Partition function of an Ising ferromagnet on a small-world ring

Spins σ = ±1 on sites a to n have H = −ΣJσσ′ over 19 bonds.
J = 1: aj, an, bh, eh, fg, gj, hi, kl, mn
J = 2: bc, cd, de, ef, gi, jk, lm
J = 3: ab, gh, ij
Bound ln Z at kT = 3.

Bounds are rounded outwards (lower ones down, upper ones up), and the gaps between them come from the printed numbers.

As a trial state, keep only the tree ab, bc, cd, de, ef, eh, gh, gi, ij, jk, kl, lm, mn. Correlations multiply along it, with t₁ = tanh(1/3) = 0.3215, t₂ = tanh(2/3) = 0.5828 and t₃ = tanh(1) = 0.7616, so the other bonds' J⟨σσ⟩ are: aj via bcdehgi, t₁t₂⁴t₃³; an via bcdehgijklm, t₁³t₂⁶t₃³; bh via cde, t₁t₂³; fg via eh, t₁t₂t₃; gj via i, t₂t₃; hi via g, t₂t₃. Gibbs–Bogoliubov adds (2t₂t₃ + t₁t₂t₃ + t₁t₂³ + t₁t₂⁴t₃³ + t₁³t₂⁶t₃³)/T to 14 ln 2 + 3 ln cosh(1) + 7 ln cosh(2/3) + 3 ln cosh(1/3), so ln Z ≥ 12.991. Retuning the tree's correlations gives 13.152, with eh moving most, to 0.60.

If a random tree contains each bond with probability ρ, then H is the mean of tree models with couplings J/ρ, and convexity bounds ln Z from above. With the two trees
ab, bc, bh, de, eh, fg, gh, gj, hi, jk, kl, lm, mn
ab, aj, an, bc, cd, de, ef, gh, gi, ij, jk, kl, lm
equally likely, ln Z ≤ 14 ln 2 + 2 ln cosh(1) + 8 ln cosh(2/3) + (3/2) ln cosh(4/3) + (1/2) ln cosh(2) + ln cosh(1/3) ≤ 14.010. Weighting all spanning trees by Π|J| makes ρ = |J| times the effective resistance: it runs from about 0.35 on gj to about 0.89 on jk. The unrounded values give 13.953.

Any n sites can hold Σρ ≤ n − 1, and within that limit the best ρ evens out |J|/ρ. Taking the densest part each time, and then contracting it, gives the bonds among g, h, i, j, with Σ|J| = 10 for three tree bonds; then ab, with Σ|J| = 3 for one tree bond; then aj, bc, bh, cd, de, ef, eh, fg, with Σ|J| = 12 for five tree bonds; then jk, with Σ|J| = 2 for one tree bond; then lm, with Σ|J| = 2 for one tree bond; then an, kl, mn, with Σ|J| = 3 for two tree bonds. So ln Z ≤ 14 ln 2 + 3 ln cosh(10/9) + ln cosh(1) + 5 ln cosh(4/5) + 2 ln cosh(2/3) + 2 ln cosh(1/2) ≤ 13.810, whatever the signs.

Splitting Z by the relative signs of some spins merges them into one, which feels the sum of their fields. Each line bounds one branch's ln Z with its own best ρ, after any constant ΣJσσ′/T among the merged spins.
g = i: field f + 4h + 4j; 2/3 + 13 ln 2 + 2 ln cosh(4/3) + ln cosh(1) + 5 ln cosh(4/5) + 2 ln cosh(2/3) + 2 ln cosh(1/2) ≤ 13.63505
g = −i: field f + 2h − 2j; −2/3 + 13 ln 2 + ln cosh(1) + 7 ln cosh(16/21) + 2 ln cosh(2/3) + 2 ln cosh(1/2) ≤ 11.29431
g = i = e: field 2d + 3f + 5h + 4j; 2/3 + 12 ln 2 + ln cosh(5/3) + ln cosh(4/3) + 2 ln cosh(1) + 3 ln cosh(8/9) + 2 ln cosh(2/3) + 2 ln cosh(1/2) ≤ 13.279
g = i = −e: field −2d − f + 3h + 4j; 2/3 + 12 ln 2 + ln cosh(4/3) + 2 ln cosh(1) + 3 ln cosh(8/9) + 2 ln cosh(2/3) + 2 ln cosh(1/2) + ln cosh(1/3) ≤ 12.325
g = −i = e: field 2d + 3f + 3h − 2j; −2/3 + 12 ln 2 + 3 ln cosh(1) + 4 ln cosh(5/6) + 2 ln cosh(2/3) + 2 ln cosh(1/2) ≤ 10.861
g = −i = −e: field −2d − f + h − 2j; −2/3 + 12 ln 2 + ln cosh(1) + 4 ln cosh(3/4) + 3 ln cosh(2/3) + 2 ln cosh(1/2) + ln cosh(1/3) ≤ 10.036
The table sums Z over these branches and those of further splits, giving each its own retuned tree for the lower bound. The spins are picked greedily for the upper bound, in an untimed search. Gaps are relative to ln Z − 14 ln 2, which by enumeration is 3.690.
spins merged | ln Z ≥ | ln Z ≤ | gap | time
gi | 13.176 | 13.727 | 15% | 0.1 s
gie | 13.226 | 13.694 | 13% | 0.2 s
giek | 13.229 | 13.688 | 12% | 0.4 s
giekf | 13.229 | 13.688 | 12% | 0.8 s
giekfh | 13.232 | 13.689 | 12% | 1 s
giekfhc | 13.337 | 13.564 | 6.2% | 2 s
giekfhca | 13.344 | 13.466 | 3.3% | 3 s

Of two rings of 3 bonds, none is frustrated; of two rings of 4 bonds, none is frustrated. Enumeration gives the levels −32 (×2), −28 (×6), −26 (×14), −24 (×14), … and ln Z = 13.394. Bethe's choice ρ = 1 gives 12.949, which the bounds already show to be too low. At other temperatures, without branching, ln Z is bounded as follows.
T | tree ≥ | exact | reweighted ≤
12 | 9.91 | 9.93 | 10.00
6 | 10.55 | 10.63 | 10.83
3/2 | 22.27 | 22.38 | 22.67
3/4 | 43.37 | 43.38 | 43.42